Random isotopes in a harmonic rock-salt lattice: the zero-point energy

Atoms of mass 1 (A) and 1/2 (B) on an infinite rock-salt lattice of A and B atoms move in three dimensions. A spring along the unit vector d costs ½K(d·(x_i − x_j))², with K = 2 to first neighbours (3 springs per atom) and K = 1 to second neighbours (6 springs per atom). Independently, with probability 1/2, each B atom has its mass multiplied by 3.
Bound the quantum ground-state energy per atom, e, with ħ = 1.

Bounds and ranges, including those in percent, are rounded outwards (lower ends down, upper ends up). Gaps and other percentages come from the printed bounds.

Let ξ = 1 or 1/3 be the factor on a B atom's inverse mass, so that ξ_k = ⟨ξᵏ⟩ = 2/3, 5/9, 14/27, 41/81. With D the force-constant matrix in mass-weighted coordinates, e = ½ tr √D per atom. This is 4.98161 to 4.98263 if every ξ = 1, and 3.74686 to 3.74748 if every ξ = 1/3. It is jointly concave in the ξ's and, as a trace norm, jointly convex in their square roots. By Jensen's inequality, the uniform crystal with ξ = 2/3 gives e ≤ 4.4448, and that with ξ = 0.622 ≤ ⟨√ξ⟩² gives e ≥ 4.3626. With Φ the force constants, D has the spectrum of D′ = √Φ M⁻¹ √Φ, which is linear in the ξ's. Raising one ξ lowers D′^(−1/2), and with it the slope of e in any other, so e is also concave in the probability. Two pure domains thus give e ≥ 1/2 × 4.98161 + 1/2 × 3.74686 ≥ 4.3642.

At most μ₀ = 3 modes per atom can have ω > 0. The moments μ_k = tr Dᵏ per atom are sums over closed walks on the atoms. Staying has the matrix weight Σ K ddᵀ/m, and stepping along a spring −K ddᵀ/m. Using one B atom j times brings a factor ξ_j:
μ₁ = 12 + 24ξ₁ = 28
μ₂ = 102 + 48ξ₁ + 384ξ₂ + 24ξ₁² = 358
μ₃ = 915 + 576ξ₁ + 1152ξ₂ + 6144ξ₃ + 1152ξ₁ξ₂ + 24ξ₁³ = 50027/9
μ₄ = 17181/2 + 6528ξ₁ + 13056ξ₂ + 960ξ₁² + 24576ξ₃ + 1536ξ₁ξ₂ + 98304ξ₄ + 24576ξ₁ξ₃ + 12384ξ₂² + 2112ξ₁²ξ₂ + 72ξ₁⁴ = 5213519/54

Now 2e sums ω over the modes, and μ_k sums ω²ᵏ. By Hölder's inequality, e ≤ ½√(μ₀μ₁) ≤ 4.5826 and e ≥ ½√(μ₁³/μ₂) ≥ 3.9153. Polynomials that are nonnegative for ω ≥ 0 and have no odd power beyond ω, summed over the modes, do better:
(ω − 2)²(ω − 4)²(ω² + 12ω + 44) = ω⁶ − 48ω⁴ + 1200ω² − 3456ω + 2816 ≥ 0, so 6912e ≤ 2816μ₀ + 1200μ₁ − 48μ₂ + μ₃, or e ≤ 4.4015.
ω(ω − 3)²(ω − 4)²(61ω³ + 854ω² + 4309ω + 8232) = 61ω⁸ − 3194ω⁶ + 64621ω⁴ − 762480ω² + 1185408ω ≥ 0, so 2370816e ≥ 762480μ₁ − 64621μ₂ + 3194μ₃ − 61μ₄, or e ≥ 4.2516.

Such polynomials with n double roots need the moments up to μ_2n, and the best roots are Gauss nodes. The moments are exact, from an expansion in the fluctuations of ξ with the listed number of terms.
n | μ_2n/μ_(2n−1) | terms | e ≥ | e ≤ | gap/upper bound | seconds from n − 1 to n
2 | 17.4 | 11676 | 4.278 | 4.393 | 2.6% | 0.03
3 | 19.3 | 154212 | 4.336 | 4.373 | 0.85% | 0.5
4 | 20.2 | 1903584 | 4.3546 | 4.3686 | 0.32% | 6
The moments haven't caught up with the lower bound from uniform crystals, and 4.3642 ≤ e ≤ 4.3686.

The random mixture lies at most 0.11% above two pure domains. At other probabilities, with n = 3 or the domains for the lower bound:
probability | μ₁ | μ₂ | e ≥ | e ≤ | excess over domains
0.1 | 34.4 | 38818/75 | 4.8581 (domains) | 4.8658 | at most 0.16%
0.25 | 32 | 1372/3 | 4.6729 (domains) | 4.6813 | at most 0.18%
0.75 | 24 | 260 | 4.0555 (domains) | 4.0635 | at most 0.20%
0.9 | 21.6 | 201.84 | 3.8703 (domains) | 3.8775 | at most 0.19%